Electron capture from B⁴⁺ (n = 4) into O⁷⁺ (n = 6)

An electron in ℝ³ has H = −½Δ − 8/r_A − 5/r_B in atomic units, with A and B fixed R apart. In ξ = (r_A+r_B)/R and η = (r_B−r_A)/R, the level 7iδ of OB¹²⁺ has axial angular momentum m = 2, no node in ξ and 4 nodes in η, and 8kδ has one more in η (the names are those of the united atom). How close do their energies E come for 20 ≤ R ≤ 30?

Bounds are rounded outwards (lower ones down, upper ones up). Percentages and the tables' bounds on the gap come from the printed numbers.

A's n = 6 parabolic state with n₁ = 0, n₂ = 3 has E ≈ −8/9 − 5/R − 135/(8R²) − 855/(32R³), and B's n = 4 state with n₂ = 1 has E ≈ −25/32 − 8/R − 48/(5R²) + 576/(25R³). To order 1/R these uncertified curves meet at 3/(31/288) = 27.9, and with all their terms at 24.3. Their combinations have 3 + 1 = 4 or 5 nodes in η.

With E = −2p²/R², 2r_Ar_B(H−E) is the sum of X = −∂(ξ²−1)∂ + 4/(ξ²−1) + p²(ξ²−1) − 13Rξ on ξ > 1 and Y = −∂(1−η²)∂ + 4/(1−η²) + p²(1−η²) − 3Rη on |η| < 1. Both levels use X's lowest eigenvalue α, with Y's fifth or sixth β. Those never coincide, so 7iδ and 8kδ can't cross. As α + β grows with p and vanishes at a level, the level is above a trial energy exactly when α + β > 0 there. On Laguerre and Legendre series, X and Y are diagonal plus a sum of squares. Dropping the squares beyond a cut gives exact floors under α and β, and zeroing the coefficients beyond it gives ceilings.
At R = 24.3825 and p = 18.28687, 7iδ has α ≤ −232.2887 and β ≤ 232.2884, so α + β ≤ −0.0003, and 8kδ has α ≥ −232.2888 and β ≥ 232.2891, so α + β ≥ 0.0003. In Y, 334.4(1−η²) − 73.15η crests at η = −0.11 with the value 338.4, 106.1 above 7iδ's β ≈ 232.3, so the electron has to tunnel from B to A.

At 24.3825, cuts at N Laguerre and L Legendre terms give:
N | L | 7iδ | 8kδ | apart by at least | time
2 | 19 | [−1.139, −1.124] | [−1.136, −1.123] | overlap | 20 ms
3 | 21 | [−1.12542, −1.12499] | [−1.12508, −1.12494] | overlap | 20 ms
3 | 24 | [−1.125073, −1.124997] | [−1.125057, −1.124992] | overlap | 20 ms
4 | 24 | [−1.1250039, −1.1250016] | [−1.1249986, −1.1249971] | 0.000003 | 20 ms
4 | 27 | [−1.12500210, −1.12500179] | [−1.12499765, −1.12499734] | 0.00000414 | 30 ms
5 | 27 | [−1.12500183, −1.12500181] | [−1.12499737, −1.12499736] | 0.00000444 | 20 ms

From 20 to 30 the two trade places. The last column has each one's probability (uncertified) of being on B's side of the crest in Y's potential.
R | 7iδ | 8kδ | gap ≤ | on B
20 | [−1.205, −1.204] | [−1.187, −1.186] | 0.019 | >0.99, <0.01
24.38 | [−1.125038, −1.125037] | [−1.125027, −1.125026] | 1.2×10⁻⁵ | 0.95, 0.05
24.3815 | [−1.1250154, −1.1250153] | [−1.1250098, −1.1250097] | 5.7×10⁻⁶ | 0.81, 0.19
24.3825 | [−1.125001819, −1.125001818] | [−1.124997365, −1.124997364] | 4.46×10⁻⁶ | 0.49, 0.51
24.3835 | [−1.1249896, −1.1249895] | [−1.1249838, −1.1249837] | 5.9×10⁻⁶ | 0.18, 0.82
24.385 | [−1.124973, −1.124972] | [−1.124963, −1.124962] | 1.1×10⁻⁵ | 0.05, 0.95
30 | [−1.076, −1.075] | [−1.059, −1.058] | 0.018 | <0.01, >0.99

A table says nothing between its rows, but the product RE falls as R grows, by the virial theorem. So on a stretch [x, y] the gap is at least (y × 8kδ's floor at y − x × 7iδ's ceiling at x)/y. For instance,
on [29.52, 30], (29.52×1.078 − 30×1.059)/30 ≥ 0.00175;
on [29.09, 29.52], (29.09×1.082 − 29.52×1.063)/29.52 ≥ 0.00323;
on [28.69, 29.09], (28.69×1.085 − 29.09×1.068)/29.09 ≥ 0.00208;
on [24.382507, 24.382542], (24.382507×1.1250017 − 24.382542×1.1249969)/24.382542 ≥ 3.18×10⁻⁶;
on [24.382472, 24.382507], (24.382472×1.1250021 − 24.382507×1.1249973)/24.382507 ≥ 3.18×10⁻⁶;
on [24.382437, 24.382472], (24.382437×1.1250026 − 24.382472×1.1249978)/24.382472 ≥ 3.18×10⁻⁶;
on [20.2, 20.54], (20.2×1.2 − 20.54×1.178)/20.54 ≥ 0.00213;
on [20, 20.2], (20×1.204 − 20.2×1.184)/20.2 ≥ 0.00807.
258 stretches prove a gap of at least 3.00×10⁻⁶, 360 stretches (10 s) prove 4.10×10⁻⁶, and 586 stretches (20 s) prove 4.38×10⁻⁶. So the least gap is in [4.38×10⁻⁶, 4.46×10⁻⁶], which fixes it to 1.8%; its top end is 0.00057% of B⁴⁺'s n = 4 binding energy.

The slopes of the two series differ by 3/R² − 14.6/R³ − 149/R⁴ = 0.00361 at R = 24.4. With that, Landau–Zener theory (no bound) gives even odds of capture in one passage at the radial speed π(4.46×10⁻⁶)²/(2 ln 2 × 0.00361) = 1.2×10⁻⁸.